Lattice gas on a chain with the infinite-range repulsion 216/r³, altered at short range

Each site of an infinite chain holds at most one classical particle, and every pair at distance r costs V(r) = 216/r³, except that V(4) = 2. Bound the least energy per site, E₀, over all configurations of density θ = 1/5, 2/9, 4/7 or 5/8.

Bounds, including those on the terms of a sum, are rounded outwards (lower ones down, upper ones up) after allowing for numerical error, so even a round value can move by one in the last place. Gaps come from the printed bounds.

Number the particles along the chain. The distance from one to its k-th successor is an integer with mean k/θ. If a potential U is convex, Jensen's inequality says that it costs least when that distance takes only the two nearest integers. Summing over k gives Hubbard's lower bound.

Here V = 216, 27, 8, 2, 1.728, 1, … is not convex, as its second difference is −0.456 at r = 5. The greatest convex U below V differs from it in U(5) = 3/2.

Another bound treats distances below R exactly, by a linear program over the frequencies of R-site windows. The positive tail can be dropped, or kept as a convex potential by extending it linearly inwards. For R = 5 the extension is 116/25, 3.912, 3.184 and 2.456 at r = 1, 2, 3 and 4, which leaves 5284/25, 23.088, 4.816 and −0.456 for the windows. Hubbard's bound on the convex part is then added to theirs.

At θ = 1/5, k = 1 costs at least U(5) = 1.5 per particle. Each further step in k adds 5 to the distances, and all those terms add at least 0.34915. The sum, times θ, gives E₀ ≥ 0.36983. The most even pattern, 10000 repeated, has E ≤ 0.41544. Repeating 1000100000 does better, with E ≤ 0.37022. So Hubbard's bound leaves a gap of 0.11% of that energy. The table gives the lower bounds from windows, with their gaps.

R | tail dropped | tail kept
5 | 0 (100%) | 0.32423 (12%)
6 | 0.20000 (46%) | 0.36983 (0.11%)
8 | 0.29999 (19%) | 0.36983 (0.11%)
10 | 0.29999 (19%) | 0.36983 (0.11%)

So 0.36983 ≤ E₀ ≤ 0.37022.

At θ = 2/9, k = 1 to 2 cost at least (U(4) + U(5))/2 = 1.75 and U(9) ≥ 0.29629 per particle. Each further 2 in k adds 9 to the distances, and all those terms add at least 0.18345. The sum, times θ, gives E₀ ≥ 0.49549. The most even pattern, 100010000 repeated, has E ≤ 0.52084. Repeating 100010001000100000 does better, with E ≤ 0.50098. So Hubbard's bound leaves a gap of 1.1%.

R | tail dropped | tail kept
5 | 0.22222 (56%) | 0.47016 (6.2%)
6 | 0.33333 (33%) | 0.49549 (1.1%)
8 | 0.38888 (22%) | 0.49549 (1.1%)
10 | 0.43576 (13%) | 0.50053 (0.090%)

So 0.50053 ≤ E₀ ≤ 0.50098.

At θ = 4/7, k = 1 to 4 cost at least (U(1) + 3U(2))/4 = 74.25, (U(3) + U(4))/2 = 5, (3U(5) + U(6))/4 = 1.375 and U(7) ≥ 0.6297 per particle. Each further 4 in k adds 7 to the distances, and all those terms add at least 0.9925. The sum, times θ, gives E₀ ≥ 46.998. The most even pattern, 1101010 repeated, has E ≤ 47.097. Repeating 11011010101010 does better, with E ≤ 47.091. So Hubbard's bound leaves a gap of 0.20%.

R | tail dropped | tail kept
5 | 45.285 (3.8%) | 47.031 (0.13%)
6 | 45.818 (2.7%) | 47.031 (0.13%)
8 | 46.440 (1.4%) | 47.086 (0.011%)
10 | 46.682 (0.87%) | 47.089 (0.0042%)

So 47.089 ≤ E₀ ≤ 47.091.

At θ = 5/8, k = 1 to 5 cost at least (2U(1) + 3U(2))/5 = 102.6, (4U(3) + U(4))/5 = 6.8, (U(4) + 4U(5))/5 = 1.6, (3U(6) + 2U(7))/5 ≥ 0.8518 and U(8) ≥ 0.4218 per particle. Each further 5 in k adds 8 to the distances, and all those terms add at least 0.8712. The sum, times θ, gives E₀ ≥ 70.715. The most even pattern, 11011010 repeated, has E ≤ 70.830. Repeating 1101101101101010 does better, with E ≤ 70.813. So Hubbard's bound leaves a gap of 0.14%.

R | tail dropped | tail kept
5 | 68.625 (3.1%) | 70.772 (0.058%)
6 | 69.306 (2.1%) | 70.772 (0.058%)
8 | 70.021 (1.1%) | 70.811 (0.0028%)
10 | 70.340 (0.67%) | 70.811 (0.0028%)

So 70.811 ≤ E₀ ≤ 70.813.

The linear programs took 0.6 s.